Anticommuting sets for eleven Pauli strings on four qubits

Each site has a spin ½ with Pauli matrices X, Y, Z, and a string is a product of these. Enclose the lowest eigenvalue E₀ of
  (a) H = −Z₁ − X₃ − Z₃ − Z₄ − Y₁Z₃ − Z₁X₄ + Z₂Z₄ − Z₃Z₄ − X₃Y₄ + Z₁Y₂Z₃ + X₂X₃Y₄
  (b) H = Z₁ − X₃ − 2Z₃ − Z₄ − 2Y₁Z₃ + Z₁X₄ + 2Z₂Z₄ − 3Z₃Z₄ + 2X₃Y₄ − 2Z₁Y₂Z₃ + 2X₂X₃Y₄

Bounds are rounded outwards (lower ones down, upper ones up). Percentages come from the rounded numbers as printed.

(a) Giving each term its own lowest eigenvalue, E₀ ≥ −11. These terms anticommute:
  Z₁ with Y₁Z₃
  X₃ with Z₃, Y₁Z₃, Z₃Z₄, Z₁Y₂Z₃
  Z₃ with X₃Y₄, X₂X₃Y₄
  Z₄ with Z₁X₄, X₃Y₄, X₂X₃Y₄
  Y₁Z₃ with Z₁X₄, X₃Y₄, Z₁Y₂Z₃, X₂X₃Y₄
  Z₁X₄ with Z₂Z₄, Z₃Z₄, X₃Y₄, X₂X₃Y₄
  Z₂Z₄ with X₃Y₄, Z₁Y₂Z₃
  X₃Y₄ with Z₁Y₂Z₃
A sum Σ aP of mutually anticommuting strings squares to Σ a², so it is at least −√(Σ a²). Splitting the terms into such groups,
  −X₃ − Z₃ ≥ −√(1 + 1) = −√2
  −Y₁Z₃ + Z₁Y₂Z₃ − X₃Y₄ ≥ −√(1 + 1 + 1) = −√3
  −Z₁X₄ − Z₄ + X₂X₃Y₄ ≥ −√(1 + 1 + 1) = −√3
  −Z₁ + Z₂Z₄ − Z₃Z₄ ≥ −3 (term by term)
and E₀ ≥ −3 − √2 − 2√3 ≥ −7.8784.

Putting a = ⟨P⟩ gives Σ⟨P⟩² ≤ 1 on any such set. These inequalities can be added with weights, even where the sets overlap. The weighted sets
  2 × {X₃, Z₃}
  4 × {Z₁, Y₁Z₃}
  1 × {X₃, Y₁Z₃, Z₁Y₂Z₃}
  3 × {X₃, Z₃Z₄}
  1 × {Z₁X₄, Z₃Z₄}
  1 × {Z₃, X₃Y₄}
  5 × {Z₂Z₄, X₃Y₄, Z₁Y₂Z₃}
  1 × {Z₃, X₂X₃Y₄}
  5 × {Z₄, Z₁X₄, X₂X₃Y₄}
add up to 4⟨Z₁⟩² + 6⟨X₃⟩² + 4⟨Z₃⟩² + 5⟨Z₄⟩² + 5⟨Y₁Z₃⟩² + 6⟨Z₁X₄⟩² + 5⟨Z₂Z₄⟩² + 4⟨Z₃Z₄⟩² + 6⟨X₃Y₄⟩² + 6⟨Z₁Y₂Z₃⟩² + 6⟨X₂X₃Y₄⟩² ≤ 23. By Cauchy–Schwarz, with each squared coupling divided by its coefficient in that sum,
  ⟨H⟩² ≤ 23·(1/4 + 1/6 + 1/4 + 1/5 + 1/5 + 1/6 + 1/5 + 1/4 + 1/6 + 1/6 + 1/6) = 3013/60,
so E₀ ≥ −7.0864.

For an upper bound, take these blocks side by side (unnormalized, with Z = 1 on ↑):
  5|↑⟩ + i|↓⟩ on site 1, with ⟨Y₁⟩ = 5/13, ⟨Z₁⟩ = 12/13
  (1 − 2i)|↑↑↑⟩ + i|↑↓↓⟩ − 6|↓↑↑⟩ − |↓↑↓⟩ − |↓↓↑⟩ + (−1 − i)|↓↓↓⟩ on sites 2, 3 and 4, with ⟨X₃⟩ = ⟨X₄⟩ = ⟨X₃Y₄⟩ = 7/23, ⟨Z₃⟩ = ⟨Z₄⟩ = 19/23, ⟨Y₂Z₃⟩ = −13/23, ⟨Z₂Z₄⟩ = −15/23, ⟨Z₃Z₄⟩ = 21/23, ⟨X₂X₃Y₄⟩ = −9/23
A term's mean is the product of its parts' means in the blocks. This gives ⟨H⟩ = −12/13 − 7/23 − 19/23 − 19/23 − (5/13)·(19/23) − (12/13)·(7/23) − 15/23 − 21/23 − 7/23 + (12/13)·(−13/23) − 9/23 = −144/23 ≤ −6.2608.

Hence −7.0864 ≤ E₀ ≤ −6.2608, a gap of 13% of the trial energy's depth below the spectrum's mean (at 0). Numerically (uncertified) E₀ ≈ −6.4169, so the lower bound has 81% of the slack. In the numerical ground state the sets have Σ⟨P⟩² ≈ 0.77, 0.92, 0.61, 0.93, 0.86, 0.74, 0.86, 0.82, 0.94. Equality in the bound would need, among other things, ⟨Z₁X₄⟩ ≈ 0.54, ⟨X₃Y₄⟩ ≈ 0.54 and ⟨Y₁Z₃⟩ ≈ 0.65, where that state has 0.27, 0.32 and 0.44.

(b) Term by term, E₀ ≥ −19. Grouping the terms,
  Z₁ − 2Y₁Z₃ ≥ −√(1 + 4) = −√5
  −X₃ − 3Z₃Z₄ ≥ −√(1 + 9) = −√10
  −2Z₃ + 2X₂X₃Y₄ ≥ −√(4 + 4) = −2√2
  −2Z₁Y₂Z₃ + 2Z₂Z₄ + 2X₃Y₄ ≥ −√(4 + 4 + 4) = −2√3
  Z₁X₄ − Z₄ ≥ −√(1 + 1) = −√2
and E₀ ≥ −3√2 − 2√3 − √5 − √10 ≥ −13.1051.

The weighted sets
  3 × {Z₁, Y₁Z₃}
  5 × {X₃, Z₃Z₄}
  2 × {Z₁X₄, Z₃Z₄}
  3 × {Y₁Z₃, X₃Y₄, Z₁Y₂Z₃}
  6 × {Z₂Z₄, X₃Y₄, Z₁Y₂Z₃}
  5 × {Z₃, X₂X₃Y₄}
  3 × {Z₄, Z₁X₄, X₂X₃Y₄}
add up to 3⟨Z₁⟩² + 5⟨X₃⟩² + 5⟨Z₃⟩² + 3⟨Z₄⟩² + 6⟨Y₁Z₃⟩² + 5⟨Z₁X₄⟩² + 6⟨Z₂Z₄⟩² + 7⟨Z₃Z₄⟩² + 9⟨X₃Y₄⟩² + 9⟨Z₁Y₂Z₃⟩² + 8⟨X₂X₃Y₄⟩² ≤ 27. By Cauchy–Schwarz,
  ⟨H⟩² ≤ 27·(1/3 + 1/5 + 4/5 + 1/3 + 4/6 + 1/5 + 4/6 + 9/7 + 4/9 + 4/9 + 4/8) = 11103/70,
so E₀ ≥ −12.5943.

For an upper bound, start from the state with Z₁ = Z₂ = −1, Z₃ = Z₄ = 1. With c = cos θ and s = sin θ, U = exp(iθG/2) has U†PU = cP + i·sPG if P anticommutes with G. Apply U in turn for
  G = X₁Z₃, c₁ = 3/5, s₁ = −4/5
  G = Z₁X₂Z₃Z₄, c₂ = 15/17, s₂ = −8/17
  G = X₂Y₃Y₄, c₃ = 12/13, s₃ = 5/13
  G = Z₂X₃X₄, c₄ = 24/25, s₄ = 7/25
Only products of the fixed strings have nonzero means in the starting state, so ⟨Z₁⟩ = −c₁ = −3/5, ⟨X₃⟩ = ⟨Z₁X₄⟩ = 0, ⟨Z₃⟩ = ⟨Z₄⟩ = c₃c₄ = 288/325, ⟨Y₁Z₃⟩ = −s₁c₂c₃c₄ = 3456/5525, ⟨Z₂Z₄⟩ = −c₂c₄ = −72/85, ⟨Z₃Z₄⟩ = 1, ⟨X₃Y₄⟩ = −c₂s₄ = −21/85, ⟨Z₁Y₂Z₃⟩ = −s₂ = 8/17, ⟨X₂X₃Y₄⟩ = −s₃ = −5/13. This gives ⟨H⟩ = −3/5 − 2·(288/325) − 288/325 − 2·(3456/5525) + 2·(−72/85) − 3 + 2·(−21/85) − 2·(8/17) + 2·(−5/13) ≤ −11.4081.

Hence −12.5943 ≤ E₀ ≤ −11.4081, a gap of 10% of the trial energy's depth below the spectrum's mean (at 0). Numerically E₀ ≈ −11.7210, so the lower bound has 74% of the slack. In the ground state the sets have Σ⟨P⟩² ≈ 0.80, 0.98, 0.97, 0.74, 0.92, 0.92, 0.94. Equality in the bound would need, among other things, ⟨Z₁X₄⟩ ≈ −0.43, ⟨X₃Y₄⟩ ≈ −0.48 and ⟨X₃⟩ ≈ 0.43, where that state has −0.13, −0.34 and 0.16.